Building a superpotential for a sum of two powers in four dimensions, one function at a time

In the continuum in four dimensions, H = −∇² + V(r) (ħ = 1, mass ½), with V(r) = r^(2/3) − 4/r^(2/3). Bound the lowest level E with ℓ = 0 and with ℓ = 2 by factorizing H. Errors are relative to the kinetic energy.

Bounds are rounded outwards (lower ones down, upper ones up). Errors come from the printed numbers, unless stated otherwise.

For ℓ = 0 and any φ(r), let A = d/dr − 3/(2r) + φ. On reduced radial functions H = A†A + L, where L = V + φ′ + 3φ/r − φ², so E ≥ inf L (Barta), as A†A ≥ 0. If the solution of Au = 0 has a finite norm and energy, it gives the upper bound ⟨L⟩. Maximizing inf L is a convex problem. Of 29 candidate terms, each step adds the one that does best and can be rounded and proved in interval arithmetic, with near ties going to the shorter formula. A few of the others, picked by rank, are compared with it, using unrounded and uncertified optima. The tables give each step's bounds, L at a few radii, and the time to round and prove the lower bound. Errors are measured from the middle of the node count's interval.

1. Alone, a constant leaves an error of 19%. Using 1/(5 + r) instead would make it 1.7 times as large, and using e^(−0.2r) instead would make it 1.8 times as large. With φ = 1.2, L = 3.6/r − 4/r^(2/3) − 1.44 + r^(2/3) ≥ −0.86, tightest at r ≈ 1.1. Here u = r^(3/2) exp(−1.2r).
2. Adding r^(1/3) removes 97% of the error. That gain would be 99% as large with 1/(2 + r), 91% with r/(25 + r²) and under 1% with 1/r. With φ = 0.146 + 0.978r^(1/3), L = 0.438/r − 0.74/r^(2/3) − 0.021316 − 0.285576r^(1/3) + 0.043516r^(2/3) ≥ −0.5661, tightest at r ≈ 1.1. Here u = r^(3/2) exp(−0.146r − 0.7335r^(4/3)).
3. Adding 1/(0.5 + r) removes 96% of the error. That gain would be 93% as large with r/√(1 + r²), 54% with r e^(−0.25r²) and under 1% with 1/r. With φ = 0.19 + 0.9579r^(1/3) − 0.0453/(0.5 + r), L = 0.57/r − 0.807/r^(2/3) − 0.0361 − 0.364002r^(1/3) + 0.08242759r^(2/3) − 0.1359/(r(0.5 + r)) + 0.017214/(0.5 + r) + 0.08678574r^(1/3)/(0.5 + r) + 0.04324791/(0.5 + r)² ≥ −0.55689, tightest at r ≈ 0.63 and 1.9.
4. Adding r/(0.25 + r²) removes 73% of the error. That gain would be 83% as large with r/√(1 + r²). With φ = 0.186 + 0.96051r^(1/3) − 0.0477/(0.5 + r) + 0.00346r/(0.25 + r²), φ′ = 0.32017/r^(2/3) + 0.1908/(1 + 2r)² − 0.01384(1 + 2r)(2r − 1)/(1 + 4r²)² and L ≥ −0.556617, tightest at r ≈ 1.0 and 2.1.

A validated node count gives −0.55651771 < E < −0.55651770, with a kinetic energy near 1.57.
step | lower | error | upper | error | L(0.3) | L(0.85) | L(1.4) | L(2.2) | L(4) | time
1 | −0.86 | 19% | −0.512 | 2.8% | 2.08 | −0.77 | −0.81 | −0.48 | 0.39 | 9 ms
2 | −0.5661 | 0.61% | −0.556467 | 0.0032% | −0.384 | −0.5622 | −0.5648 | −0.5575 | −0.5492 | 30 ms
3 | −0.55689 | 0.024% | −0.55651733 | 0.000024% | −0.54815 | −0.55676 | −0.55680 | −0.55684 | −0.55495 | 70 ms
4 | −0.556617 | 0.0063% | −0.556517644 | 3.9×10⁻⁶% | −0.556261 | −0.556594 | −0.556604 | −0.556615 | −0.555912 | 0.1 s

Refitting without one term multiplies the final unrounded error by 820 (a constant), 550 (r^(1/3)), 33 (1/(0.5 + r)) and 3.9 (r/(0.25 + r²)). At step 4 the dual optimum (uncertified), the lowest-energy distribution that these terms can't rule out, puts probabilities 0.042, 0.510 and 0.448 at r ≈ 0.351, 1.01 and 2.21. Its ⟨r⟩ ≈ 1.52 and ⟨V⟩ ≈ −2.13 compare with the true 1.52 and −2.13.

For ℓ = 2, L = V + φ′ + 7φ/r − φ².

1. Alone, r^(1/3) leaves an error of 2.7%. Using a constant instead would make it 4.4 times as large, and using 1/(10 + r) instead would make it 6.8 times as large. With φ = 0.79r^(1/3), L = 269/(150r^(2/3)) + 0.3759r^(2/3) ≥ 1.642, tightest at r ≈ 3.2. Here u = r^(7/2) exp(−0.5925r^(4/3)).
2. Adding r/(100 + r²) removes 95% of the error. That gain would be 97% as large with r/√(100 + r²). With φ = 0.623r^(1/3) + 8.08r/(100 + r²), L = 853/(1500r^(2/3)) + 0.611871r^(2/3) + 64.64/(100 + r²) − 10.06768r^(4/3)/(100 + r²) − 81.4464r²/(100 + r²)² ≥ 1.6768, tightest at r ≈ 4.0. Here u = r^(7/2) (100 + r²)^(−4.04) exp(−0.46725r^(4/3)).
3. Adding r e^(−0.01r²) removes 52% of the error. That gain would be 54% as large with r/√(100 + r²). With φ = 0.628r^(1/3) + 16.8r/(100 + r²) − 0.0898r e^(−0.01r²), φ′ = 157/(750r^(2/3)) − 16.8(10 + r)(r − 10)/(100 + r²)² + 0.001796(r² − 50)e^(−0.01r²) and L ≥ 1.67778, tightest at r ≈ 2.3 and 4.2.

A validated node count gives 1.67867123 < E < 1.67867124, with a kinetic energy near 1.37.
step | lower | error | upper | error | L(1) | L(2.3) | L(3.2) | L(4.3) | L(6) | time
1 | 1.642 | 2.7% | 1.6800 | 0.097% | 2.169 | 1.684 | 1.642 | 1.672 | 1.784 | 9 ms
2 | 1.6768 | 0.14% | 1.678695 | 0.0017% | 1.7129 | 1.6773 | 1.6777 | 1.6772 | 1.7022 | 40 ms
3 | 1.67778 | 0.065% | 1.6786738 | 0.00019% | 1.7256 | 1.67779 | 1.67824 | 1.67782 | 1.68269 | 70 ms

At step 3 the dual optimum (uncertified), the lowest-energy distribution that these terms can't rule out, puts probabilities 0.4943, 0.5048 and 0.0009 at r ≈ 2.33, 4.28 and 12.5. Its ⟨r⟩ ≈ 3.32 and ⟨V⟩ ≈ 0.313 compare with the true 3.32 and 0.313.

These factorizations alone put the excitation energy between 2.23429 and 2.23530.